# Decoupling the two spins with squares of Cholesky vectors: two C–H σ bonds and one empty orbital of methyllithium

Methyllithium (CH₃Li, SMILES [Li]C). Bond lengths in Å: C–H3, C–H4 1.09. We keep 4 electrons in 5 delocalized RHF/def2-SVP orbitals, named by their main parts, and freeze the other 8. Filled in the mean field: 1 = σ(C–H3) + σ(C–H4), 2 = σ(C–H3) − σ(C–H4). Empty: 3 = sp(Li), 4 = σ*(C–H3) − σ*(C–H4), 5 = σ*(C–H3) + σ*(C–H4). The exchange integrals (pq|pq) listed below are rounded up, to keep the repulsion positive.

H = Σ h_pq E_pq + ½ Σ (pq|rs) (E_pq E_rs − δ_qr E_ps), where E_pq = a†_p↑ a_q↑ + a†_p↓ a_q↓. It is defined by these rounded integrals, in millihartree, with h_pq = h_qp and (pq|rs) = (qp|rs) = (rs|pq). Any others are zero.
h11 = −2160, h22 = −1847, h33 = −531, h44 = −1155, h55 = −1191, h13 = −47, h15 = −204, h24 = −89, h35 = −71
(11|11) = 591, (11|22) = 516, (11|33) = 148, (11|44) = 507, (11|55) = 565, (22|22) = 505, (22|33) = 151, (22|44) = 505, (22|55) = 505, (33|33) = 295, (33|44) = 153, (33|55) = 148, (44|44) = 545, (44|55) = 517, (55|55) = 580
(12|12) = 140, (13|13) = 2, (14|14) = 51, (15|15) = 113, (23|23) = 1, (24|24) = 110, (25|25) = 67, (34|34) = 1, (35|35) = 4, (45|45) = 99
(11|13) = 20, (11|15) = 78, (11|24) = 12, (11|35) = 22, (22|13) = 15, (22|15) = 34, (22|24) = 28, (22|35) = 18, (33|13) = −1, (33|15) = 8, (33|24) = 13, (33|35) = −13, (44|13) = 15, (44|15) = 46, (44|24) = 57, (44|35) = 19, (55|13) = 19, (55|15) = 75, (55|24) = 12, (55|35) = 22
(12|14) = −39, (12|23) = 3, (12|25) = −59, (12|45) = 105, (13|15) = 7, (13|24) = 3, (13|35) = 1, (14|25) = 53, (14|34) = 1, (14|45) = −44, (15|24) = 77, (15|35) = 8, (23|25) = 1, (23|45) = 2, (24|35) = 4, (25|34) = 1, (25|45) = −60

Proved bounds are rounded outwards, and the gaps between them come from the printed numbers. Means, estimates and other approximate numbers below are rounded one at a time, so a list of them can miss its exact total in the last digit, and one that shows as zero may just be small. The bounds and gains that are used to compare choices come from unrounded coefficients, so a proof with rounded ones can differ from them. Choices that are combined are tuned again together, so their gains do not simply add.

The aim is to bound the lowest energy E of 4 electrons from below. Every level has a state with two electrons of each spin. One spin then has 10 states, against 100 for both together. So the plan is to pay for the repulsion between opposite spins with squares, and to solve what is left for each spin exactly.

## A trial state

H is small enough to diagonalize numerically, so we use the ground state and its energy to choose a short trial state, allowing up to seven configurations and 26 determinants in all. For an upper bound, mix these configurations, where |↑↓0↑↓⟩ means a†_1↑ a†_2↓ a†_4↑ a†_5↓ acting on the vacuum, and so on:
φ1 = |22000⟩
φ2 = |↑↓0↑↓⟩ − |↑↓0↓↑⟩ − |↓↑0↑↓⟩ + |↓↑0↓↑⟩
φ3 = |20020⟩
φ4 = |02002⟩
φ5 = |20002⟩
φ6 = |02020⟩
The determinant |22000⟩ has the energy −2·2160 − 2·1847 + 591 + 505 + 4·516 − 2·140 = −5134. By the Slater–Condon rules, the lower triangle of ⟨φi|H + 5134|φj⟩ is
φ1: 0
φ2: −260, 7858
φ3: 110, 266, 1566
φ4: 113, 266, 0, 2029
φ5: 67, 314, 99, 140, 1637
φ6: 51, 314, 140, 99, 0, 1980
Take ψ = 100 φ1 + 4 φ2 − 7 φ3 − 6 φ4 − 4 φ5 − 2 φ6. Then ⟨ψ|H + 5134|ψ⟩ = −286158 and ⟨ψ|ψ⟩ = 10169, so E ≤ −5134 − 286158/10169 ≤ −5162.1.

## The repulsion between the spins

For one spin, let δn1 be the occupation of orbital 1 less its value in φ1, let T12 = a†_1 a_2 + a†_2 a_1, and so on, and let X_pq be δn_p for p = q and T_pq for p < q. Then
H = −2128 + H↑ + H↓ + C, with C = Σ (pq|rs) X_pq↑ X_rs↓.
Here H↑ has all the terms that act only on up electrons, along with the mean field of the down electrons in φ1, and likewise H↓. Eliminate δn5, since the δn add up to zero, and factorize C by Cholesky's method, each time taking the largest remaining diagonal element among the T that excite φ1. Stop when that element is 2 millihartree or less. With the vectors rounded, and their weights lowered to keep the rest positive,
C = 112 L1↑ L1↓ + 66 L2↑ L2↓ + 57 L3↑ L3↓ + 9 L4↑ L4↓ + C′
L1 = T15 + 0.03 δn1 − 0.36 δn2 − 0.59 δn3 − 0.26 δn4 + 0.06 T13 + 0.68 T24 + 0.07 T35
L2 = T25 − 0.88 T12 + 0.79 T14 + 0.01 T23 + 0.01 T34 − 0.9 T45
L3 = T24 − 0.04 δn1 + 0.75 δn2 + 0.79 δn3 + 1.11 δn4 − 0.03 T13 + 0.01 T15 − 0.02 T35
L4 = T14 + 0.7 T12 − 0.05 T23 + 0.09 T25 + 0.05 T34 + 0.3 T45
Exact elimination shows that the matrix of C′ is positive too, so C′ is a sum of more such terms.

## The plain squares

The square (L↑ + L↓)² shows that L↑ L↓ ≥ −½ L↑² − ½ L↓². Using this for every term cancels the repulsion within each spin too, and leaves each spin the one-electron operator
F = −1675 − 394.5 δn1 − 216.5 δn2 − 84.5 δn3 + 466 δn4 + 517.5 δn5 + 7.5 T13 − 5.5 T15 − 2 T24 + 0.5 T35
Its lowest eigenvalue, rounded down and checked in exact arithmetic, gives Onsager's bound, E ≥ −2128 − 2·1675.3 = −5478.6, which is about 316.5 below the upper bound. In φ1, each T_ia from a filled to an empty orbital has ⟨T_ia²⟩ = 1, so these squares have the mean Σ (ia|ia) = 2 + 51 + 113 + 1 + 110 + 67 = 344.

## Squares that nearly vanish

Let A be the anti-Hermitian partner of L, with a†_i a_a − a†_a a_i in place of each such T_ia, and no other terms. Then L + A annihilates φ1. For any w > 0 and any y,
w |L↑ + y A↑ + L↓/4w|² = ½ L↑ L↓ + w |L↑ + y A↑|² + L↓²/16w,
where |B|² = B†B, and the same square with the spins exchanged pays for the other half. The plain square has w = ¼ and y = 0. With y near 1, a larger w lowers φ1 less, but lowers the state that L excites more. Suppose that L has the weight K, and that the state excited by its first T lies Δ above φ1 in F. If nothing else mattered, the best values would be w = √(Δ² + K²)/4K and y = Δ/√(Δ² + K²), and would raise the bound by K + Δ − √(Δ² + K²).

That estimate takes each vector alone, and ignores all other states and terms. The last column is what each really adds to those above it, with every w and y tuned (computed, not proved).

| vector | K | Δ | estimated w | estimated gain | computed gain |
| --- | --- | --- | --- | --- | --- |
| L1 | 112 | 912 | 2.1 | 105.1 | 142.5 |
| L2 | 66 | 734 | 2.8 | 63.0 | 96.1 |
| L3 | 57 | 682.5 | 3.0 | 54.6 | 46.7 |
| L4 | 9 | 860.5 | 23.9 | 9.0 | 8.4 |

Treat L1, L2, L3 and L4, and keep the plain squares for the rest. Each spin is then left with the matrix F − Σ K (w |L + y A|² + L²/16w − ½ L²). Rounding can spoil the best w and y, so for a proof we tune them three times, with different safety margins, and keep the best rounded set.
Tuning gives (w, y) = (1.02, 0.95) for L1, (w, y) = (0.88, 1.02) for L2, (w, y) = (1.28, 0.96) for L3 and (w, y) = (1.48, 1.04) for L4. With one spin's occupations written in a row, the lowest diagonal elements of its matrix are then about
11000: −1528, 10100: −1504, 01100: −1376, 10010: −1435, 00110: −1408, 10001: −1216, 00101: −1257, 00011: −1297
Its lowest eigenvector has a weight of about 0.95 on the mean field, and its lowest eigenvalue is at least −1528.5. So E ≥ −2128 − 2·1528.5 = −5185.

The lower bound is at most 22.9 below the upper bound. Evaluating each nonnegative part in ψ shows where that slack lies.

| part | slack |
| --- | --- |
| the squares for L1 | 1.9 |
| the squares for L2 | 4.3 |
| the squares for L3 | 2.2 |
| the squares for L4 | 0.7 |
| the plain squares for the rest of C | 8.0 |
| each spin's matrix, above its lowest eigenvalue | 5.8 |

We also tried measuring each X in the squares from a new centre, found by a numerical search. A proof with the new centres raises the bound by only about 2.0, so keep the simpler one.

## Result

So −5185.0 ≤ E ≤ −5162.1 is proved for this Hamiltonian. The window is 22.9 millihartree wide, against the 28.1 by which the upper bound lies below the mean-field determinant. Diagonalizing in floating point gives E ≈ −5162.8, which isn't part of the proof.

# The same method for two C–H σ bonds and one empty orbital of methyllithium with its C–H3, C–H4 and C–H5 bonds stretched to 1.45 Å

Methyllithium (CH₃Li, SMILES [Li]C), with its C–H3, C–H4 and C–H5 bonds stretched from 1.09 to 1.45 Å. We keep 4 electrons in 5 delocalized RHF/def2-SVP orbitals, named by their main parts, and freeze the other 8. Filled in the mean field: 1 = σ(C–H3) + σ(C–H4), 2 = σ(C–H3) − σ(C–H4). Empty: 3 = sp(Li), 4 = σ*(C–H3) + σ*(C–H4), 5 = σ*(C–H3) − σ*(C–H4). The exchange integrals (pq|pq) listed below are rounded up, to keep the repulsion positive.

H = Σ h_pq E_pq + ½ Σ (pq|rs) (E_pq E_rs − δ_qr E_ps), where E_pq = a†_p↑ a_q↑ + a†_p↓ a_q↓. It is defined by these rounded integrals, in millihartree, with h_pq = h_qp and (pq|rs) = (qp|rs) = (rs|pq). Any others are zero.
h11 = −1771, h22 = −1554, h33 = −525, h44 = −1247, h55 = −1179, h13 = −35, h14 = −177, h25 = −96, h34 = −49
(11|11) = 493, (11|22) = 432, (11|33) = 140, (11|44) = 489, (11|55) = 442, (22|22) = 423, (22|33) = 144, (22|44) = 436, (22|55) = 438, (33|33) = 292, (33|44) = 142, (33|55) = 148, (44|44) = 519, (44|55) = 467, (55|55) = 500
(12|12) = 118, (13|13) = 2, (14|14) = 117, (15|15) = 48, (23|23) = 1, (24|24) = 69, (25|25) = 107, (34|34) = 3, (35|35) = 1, (45|45) = 92
(11|13) = 15, (11|14) = 69, (11|25) = 20, (11|34) = 16, (22|13) = 11, (22|14) = 24, (22|25) = 22, (22|34) = 12, (33|13) = −2, (33|14) = 10, (33|25) = 15, (33|34) = −9, (44|13) = 16, (44|14) = 73, (44|25) = 22, (44|34) = 17, (55|13) = 13, (55|14) = 54, (55|25) = 67, (55|34) = 15
(12|15) = −35, (12|23) = 2, (12|24) = −60, (12|35) = −1, (12|45) = 95, (13|14) = 6, (13|25) = 3, (13|34) = 1, (14|25) = 85, (14|34) = 9, (15|24) = 53, (15|35) = 1, (15|45) = −38, (23|45) = 2, (24|35) = 2, (24|45) = −58, (25|34) = 6, (35|45) = −1

The aim is to bound the lowest energy E of 4 electrons from below. Every level has a state with two electrons of each spin. One spin then has 10 states, against 100 for both together.

## A trial state

H is small enough to diagonalize numerically, so we use the ground state and its energy to choose a short trial state, allowing up to seven configurations and 26 determinants in all. For an upper bound, mix these configurations, where |↑↓0↑↓⟩ means a†_1↑ a†_2↓ a†_4↑ a†_5↓ acting on the vacuum, and so on:
φ1 = |22000⟩
φ2 = |↑↓0↑↓⟩ − |↑↓0↓↑⟩ − |↓↑0↑↓⟩ + |↓↑0↓↑⟩
φ3 = |20002⟩
φ4 = |02020⟩
φ5 = |20020⟩
φ6 = |02002⟩
φ7 = |00022⟩
The determinant |22000⟩ has the energy −2·1771 − 2·1554 + 493 + 423 + 4·432 − 2·118 = −4242. By the Slater–Condon rules, the lower triangle of ⟨φi|H + 4242|φj⟩ is
φ1: 0
φ2: −276, 4938
φ3: 107, 210, 1007
φ4: 117, 210, 0, 1188
φ5: 69, 274, 92, 118, 940
φ6: 48, 274, 118, 92, 0, 1237
φ7: 0, −276, 117, 107, 48, 69, 2093
Take ψ = 100 φ1 + 7 φ2 − 11 φ3 − 10 φ4 − 7 φ5 − 4 φ6 + 2 φ7. Then ⟨ψ|H + 4242|ψ⟩ = −509075 and ⟨ψ|ψ⟩ = 10486, so E ≤ −4242 − 509075/10486 ≤ −4290.5.

## The repulsion between the spins

For one spin, let δn1 be the occupation of orbital 1 less its value in φ1, let T12 = a†_1 a_2 + a†_2 a_1, and so on, and let X_pq be δn_p for p = q and T_pq for p < q. Then
H = −1780 + H↑ + H↓ + C, with C = Σ (pq|rs) X_pq↑ X_rs↓.
Eliminate δn5, since the δn add up to zero, and factorize C by Cholesky's method, each time taking the largest remaining diagonal element among the T that excite φ1. Stop when that element is 2 millihartree or less. With the vectors rounded, and their weights lowered to keep the rest positive,
C = 115 L1↑ L1↓ + 68 L2↑ L2↓ + 45 L3↑ L3↓ + 7 L4↑ L4↓ + C′
L1 = T14 + 0.13 δn1 − 0.26 δn2 − 0.38 δn3 + 0.16 δn4 + 0.05 T13 + 0.73 T25 + 0.08 T34
L2 = T24 − 0.87 T12 + 0.77 T15 + 0.03 T35 − 0.84 T45
L3 = T25 − 1.27 δn1 − 0.51 δn2 − 0.44 δn3 − 1.28 δn4 − 0.03 T13 + 0.02 T14 − 0.02 T34
L4 = T15 + 1.37 T12 + 0.08 T24 − 0.07 T35 + 0.78 T45
Exact elimination shows that the matrix of C′ is positive too, so C′ is a sum of more such terms.

## The plain squares

The square (L↑ + L↓)² shows that L↑ L↓ ≥ −½ L↑² − ½ L↓². Using this for every term cancels the repulsion within each spin too, and leaves each spin the one-electron operator
F = −1403 − 310 δn1 − 203 δn2 − 106.5 δn3 + 203 δn4 + 207 δn5 + 4.5 T13 − 13.5 T14 − 10 T25 + 0.5 T34
Its lowest eigenvalue, rounded down and checked in exact arithmetic, gives Onsager's bound, E ≥ −1780 − 2·1403.7 = −4587.4, which is about 296.9 below the upper bound. In φ1, each T_ia from a filled to an empty orbital has ⟨T_ia²⟩ = 1, so these squares have the mean Σ (ia|ia) = 2 + 117 + 48 + 1 + 69 + 107 = 344.

## Squares that nearly vanish

The last column is what each really adds to those above it, with every w and y tuned (computed, not proved).

| vector | K | Δ | estimated w | estimated gain | computed gain |
| --- | --- | --- | --- | --- | --- |
| L1 | 115 | 513 | 1.1 | 102.3 | 135.5 |
| L2 | 68 | 406 | 1.5 | 62.3 | 94.9 |
| L3 | 45 | 410 | 2.3 | 42.5 | 34.9 |
| L4 | 7 | 517 | 18.5 | 7.0 | 3.4 |

Treat L1, L2, L3 and L4, and keep the plain squares for the rest.
Tuning gives (w, y) = (0.62, 0.9) for L1, (w, y) = (0.66, 1.01) for L2, (w, y) = (0.72, 1.02) for L3 and (w, y) = (0.56, 0.84) for L4. With one spin's occupations written in a row, the lowest diagonal elements of its matrix are then about
11000: −1268, 10100: −1258, 01100: −1162, 10010: −1173, 00110: −1173, 10001: −1208, 00101: −1158, 00011: −1179
Its lowest eigenvector has a weight of about 0.95 on the mean field, and its lowest eigenvalue is at least −1269.5. So E ≥ −1780 − 2·1269.5 = −4319.

The lower bound is at most 28.5 below the upper bound.

| part | slack |
| --- | --- |
| the squares for L1 | 3.0 |
| the squares for L2 | 2.9 |
| the squares for L3 | 3.8 |
| the squares for L4 | 1.5 |
| the plain squares for the rest of C | 10.4 |
| each spin's matrix, above its lowest eigenvalue | 6.8 |
| rounding of the total and of the rows above | 0.1 |

We also tried measuring each X in the squares from a new centre, found by a numerical search. A proof with the new centres raises the bound by only about 3.2, so keep the simpler one.

## Result

So −4319.0 ≤ E ≤ −4290.5 is proved for this Hamiltonian. The window is 28.5 millihartree wide, against the 48.5 by which the upper bound lies below the mean-field determinant. Diagonalizing in floating point gives E ≈ −4291.3, which isn't part of the proof.